The size of the ground state of a well behind a barrier, from energies alone

In the continuum in three dimensions, H = −∇² + V(r) (ħ = 1, mass ½), with V(r) = 40(r − 3)e^(−r). Without its wavefunction, bound the ground state's kinetic energy ⟨T⟩, ⟨r²⟩, ⟨1/r⟩, the probability P of r < 0.25, and the polarizability α, defined by the second-order shift −½αF² under a potential Fz. Each gap is relative to the middle of its interval.

Bounds are rounded outwards (lower ones down, upper ones up), and the least transition energy Δ is rounded down. Gaps and other percentages come from the printed numbers.

Validated node counts give −60.89223 < E < −60.89222 for the ground state, and put the lowest p level above −39.9371. So every dipole transition costs at least Δ = 20.9551. The Thomas–Reiche–Kuhn sum Σ(Eₙ − E)|⟨n|z|0⟩|² = 1 then gives ⟨r²⟩ ≤ 3/Δ ≤ 0.14317 and ⟨T⟩ ≥ 3Δ/4 ≥ 15.716 (Bertlmann–Martin).

For any f, the ground-state energy E(δ) of H + δf is concave in δ, with slope ⟨f⟩ at 0. So ⟨f⟩ lies between (E(δ) − E)/δ and (E − E(−δ))/δ, which need only lower bounds on E(±δ) and the upper bound on E. A numerical wavefunction was used to choose the size of δ, but any δ gives valid bounds.

For f = T, which changes the mass:
δ | E(δ) above | lower | E(−δ) above | upper | gap
0.1 | −59.309 | 15.8 | −62.609 | 17.2 | 8.5%
0.02 | −60.56557 | 16.33 | −61.22414 | 16.60 | 1.6%
0.004 | −60.82648 | 16.435 | −60.95819 | 16.493 | 0.35%

For f = r², H − δf is unbounded below, which gives no upper bound:
δ | E(δ) above | lower
10 | −59.53640 | 0.1355
2 | −60.61346 | 0.1393
0.4 | −60.83614 | 0.14020

For f = 1/r:
δ | E(δ) above | lower | E(−δ) above | upper | gap
0.5 | −58.9746 | 3.83 | −62.8621 | 3.94 | 2.8%
0.1 | −60.50458 | 3.876 | −61.28197 | 3.898 | 0.57%
0.02 | −60.81453 | 3.8845 | −60.97001 | 3.8895 | 0.13%

For P, f is 1 inside r = 0.25 and 0 outside:
δ | E(δ) above | lower | E(−δ) above | upper | gap
5 | −59.3808 | 0.302 | −62.5520 | 0.332 | 9.5%
1 | −60.57828 | 0.3139 | −61.21211 | 0.3199 | 1.9%
0.2 | −60.82897 | 0.3162 | −60.95573 | 0.3176 | 0.44%

From ⟨T⟩ ≤ 16.493, Heisenberg's inequality gives ⟨r²⟩ ≥ 2.25/⟨T⟩ ≥ 0.13642, and its Coulomb version gives ⟨1/r⟩ ≤ √⟨T⟩ ≤ 4.0612. The first is exact for a Gaussian and the second for an exponential. At the uncertified true values, ⟨T⟩ ≈ 16.463, ⟨r²⟩ ≈ 0.14043 and ⟨1/r⟩ ≈ 3.8869, these two inequalities miss by 2.7% and 4.4%, while the sum rule misses ⟨r²⟩ by 2.0% and ⟨T⟩ by 4.5%.

Altogether 0.1402 ≤ ⟨r²⟩ ≤ 0.14317. Since α = 2Σ|⟨n|z|0⟩|²/(Eₙ − E), Cauchy–Schwarz with the sum rule gives α ≥ ⟨r²⟩²/4.5 ≥ 0.00436 (Kirkwood), and replacing each denominator by Δ gives α ≤ 2⟨r²⟩/(3Δ) ≤ 0.00456.

The same steps for other parameters, each with its own small δ:
- V = 3(r − 3)e^(−r) has Δ = 0.8468 and 0.6351 ≤ ⟨T⟩ ≤ 1.357, so 1.658 ≤ ⟨r²⟩ ≤ 3.543, which miss the uncertified 1.9405 by 15% and 83%. Concavity gives ⟨r²⟩ ≥ 1.932, so 0.829 ≤ α ≤ 2.79.
- V = 10(r − 3)e^(−r) has Δ = 6.0881 and 4.566 ≤ ⟨T⟩ ≤ 5.049, so 0.4456 ≤ ⟨r²⟩ ≤ 0.4928, which miss the uncertified 0.47021 by 5.2% and 4.8%. Concavity gives ⟨r²⟩ ≥ 0.4691, so 0.0489 ≤ α ≤ 0.0540.